Local energies for the transverse-field Ising model on a graph of five sites and five bonds

The bonds ⟨ij⟩ are 1–2, 2–3, 2–4, 3–4, 4–5. With Pauli matrices, H = Σ J ZᵢZⱼ − Σ h Xᵢ. Enclose the lowest eigenvalue E₀ for
  (a) J = −1; h = 2
  (b) J = −3 on 2–4 and −2 elsewhere; h = 4 on sites 1, 5 and 3 elsewhere

Bounds are rounded outwards (lower ones down, upper ones up). Percentages come from the rounded numbers as printed.

(a) No off-diagonal element is positive, so by Perron–Frobenius some ground state is nonnegative and has every symmetry. Up to the site permutation (1 5)(2 4), and flipping all spins, the amplitudes (with their weights) are ψ₁ on ↑↑↑↑↑ (2), ψ₂ on ↓↑↑↑↑ (4), ψ₃ on ↑↓↑↑↑ (4), ψ₄ on ↑↑↓↑↑ (2), ψ₅ on ↓↓↑↑↑ (4), ψ₆ on ↓↑↓↑↑ (4), ψ₇ on ↓↑↑↓↑ (4), ψ₈ on ↓↑↑↑↓ (2), ψ₉ on ↑↓↓↑↑ (4), ψ₁₀ on ↑↓↑↓↑ (2). The weight w counts the configurations that share an amplitude. H is symmetric for the squared norm Σ wψ², and ⟨H⟩ = Σ wψ(Hψ)/Σ wψ². On the amplitudes, H acts as
  (Hψ)₁ = −5ψ₁ − 4ψ₂ − 4ψ₃ − 2ψ₄
  (Hψ)₂ = −2ψ₁ − 3ψ₂ − 2ψ₅ − 2ψ₆ − 2ψ₇ − 2ψ₈
  (Hψ)₃ = −2ψ₁ + ψ₃ − 2ψ₅ − 2ψ₇ − 2ψ₉ − 2ψ₁₀
  (Hψ)₄ = −2ψ₁ − ψ₄ − 4ψ₆ − 4ψ₉
  (Hψ)₅ = −2ψ₂ − 2ψ₃ − 3ψ₅ − 2ψ₆ − 2ψ₉
  (Hψ)₆ = −2ψ₂ − 2ψ₄ − 2ψ₅ + ψ₆ − 2ψ₇ − 2ψ₁₀
  (Hψ)₇ = −2ψ₂ − 2ψ₃ − 2ψ₆ + ψ₇ − 2ψ₉
  (Hψ)₈ = −4ψ₂ − ψ₈ − 4ψ₉ − 2ψ₁₀
  (Hψ)₉ = −2ψ₃ − 2ψ₄ − 2ψ₅ − 2ψ₇ − 2ψ₈ + ψ₉
  (Hψ)₁₀ = −4ψ₃ − 4ψ₆ − 2ψ₈ + 3ψ₁₀
The row sums are −15, −13, −9, −11, −11, −9, −7, −11, −9, −7, so E₀ ≥ −15 (Gershgorin).

For any positive ψ, the lowest level is a weighted average of the entry-by-entry ratios Hψ/ψ, as the overlap of ψ with that nonnegative ground state shows. So the least ratio is a lower bound (Barta), while ⟨H⟩ is an upper bound. ψ = (6, 5, 3, 4, 4, 3, 3, 4, 3, 3) gives Hψ = (−70, −55, −35, −40, −40, −35, −25, −42, −33, −23), with ratios of about −11.67, −11, −11.67, −10, −10, −11.67, −8.33, −10.5, −11, −7.67. The least gives E₀ ≥ −35/3 ≥ −11.6667, and ⟨H⟩ = (−840 − 1100 − 420 − 320 − 640 − 420 − 300 − 336 − 396 − 138)/(72 + 100 + 36 + 32 + 64 + 36 + 36 + 32 + 36 + 18) = −2455/231 ≤ −10.6277.

ψ = (11, 8, 5, 7, 6, 5, 4, 6, 5, 4) gives Hψ = (−121, −88, −55, −69, −64, −53, −42, −66, −51, −40), with ratios of about −11, −11, −11, −9.86, −10.67, −10.6, −10.5, −11, −10.2, −10. The least gives E₀ ≥ −11, and ⟨H⟩ = (−2662 − 2816 − 1100 − 966 − 1536 − 1060 − 672 − 792 − 1020 − 320)/(242 + 256 + 100 + 98 + 144 + 100 + 64 + 72 + 100 + 32) = −1618/151 ≤ −10.7152.

Hence −11 ≤ E₀ ≤ −10.7152, a gap of 5.0% of the trial energy's depth below the best unsymmetrized configuration (at −5). Numerically (uncertified) E₀ ≈ −10.7336, so the lower bound has 94% of the slack.

(b) Now
  (Hψ)₁ = −11ψ₁ − 8ψ₂ − 6ψ₃ − 3ψ₄
  (Hψ)₂ = −4ψ₁ − 7ψ₂ − 3ψ₅ − 3ψ₆ − 3ψ₇ − 4ψ₈
  (Hψ)₃ = −3ψ₁ + 3ψ₃ − 4ψ₅ − 4ψ₇ − 3ψ₉ − 3ψ₁₀
  (Hψ)₄ = −3ψ₁ − 3ψ₄ − 8ψ₆ − 6ψ₉
  (Hψ)₅ = −3ψ₂ − 4ψ₃ − 4ψ₅ − 3ψ₆ − 4ψ₉
  (Hψ)₆ = −3ψ₂ − 4ψ₄ − 3ψ₅ + ψ₆ − 3ψ₇ − 4ψ₁₀
  (Hψ)₇ = −3ψ₂ − 4ψ₃ − 3ψ₆ + 4ψ₇ − 4ψ₉
  (Hψ)₈ = −8ψ₂ − 3ψ₈ − 6ψ₉ − 3ψ₁₀
  (Hψ)₉ = −3ψ₃ − 3ψ₄ − 4ψ₅ − 4ψ₇ − 3ψ₈ + 3ψ₉
  (Hψ)₁₀ = −6ψ₃ − 8ψ₆ − 3ψ₈ + 5ψ₁₀
The row sums are −28, −24, −14, −20, −18, −16, −10, −20, −14, −12, so E₀ ≥ −28.

ψ = (6, 4, 2, 3, 2, 2, 2, 3, 2, 2) gives Hψ = (−119, −82, −40, −55, −42, −42, −26, −59, −34, −27), with ratios of about −19.83, −20.5, −20, −18.33, −21, −21, −13, −19.67, −17, −13.5. The least gives E₀ ≥ −21, and ⟨H⟩ = (−1428 − 1312 − 320 − 330 − 336 − 336 − 208 − 354 − 272 − 108)/(72 + 64 + 16 + 18 + 16 + 16 + 16 + 18 + 16 + 8) = −1251/65 ≤ −19.2461.

ψ = (20, 14, 7, 9, 8, 7, 5, 10, 6, 6) gives Hψ = (−401, −278, −127, −179, −147, −134, −95, −196, −112, −98), with ratios of about −20.05, −19.86, −18.14, −19.89, −18.375, −19.14, −19, −19.6, −18.67, −16.33. The least gives E₀ ≥ −20.05, and ⟨H⟩ = (−16040 − 15568 − 3556 − 3222 − 4704 − 3752 − 1900 − 3920 − 2688 − 1176)/(800 + 784 + 196 + 162 + 256 + 196 + 100 + 200 + 144 + 72) = −9421/485 ≤ −19.4247.

Hence −20.05 ≤ E₀ ≤ −19.4247, a gap of 7.4% of the trial energy's depth below the best unsymmetrized configuration (at −11). Numerically E₀ ≈ −19.4773, so the lower bound has 92% of the slack.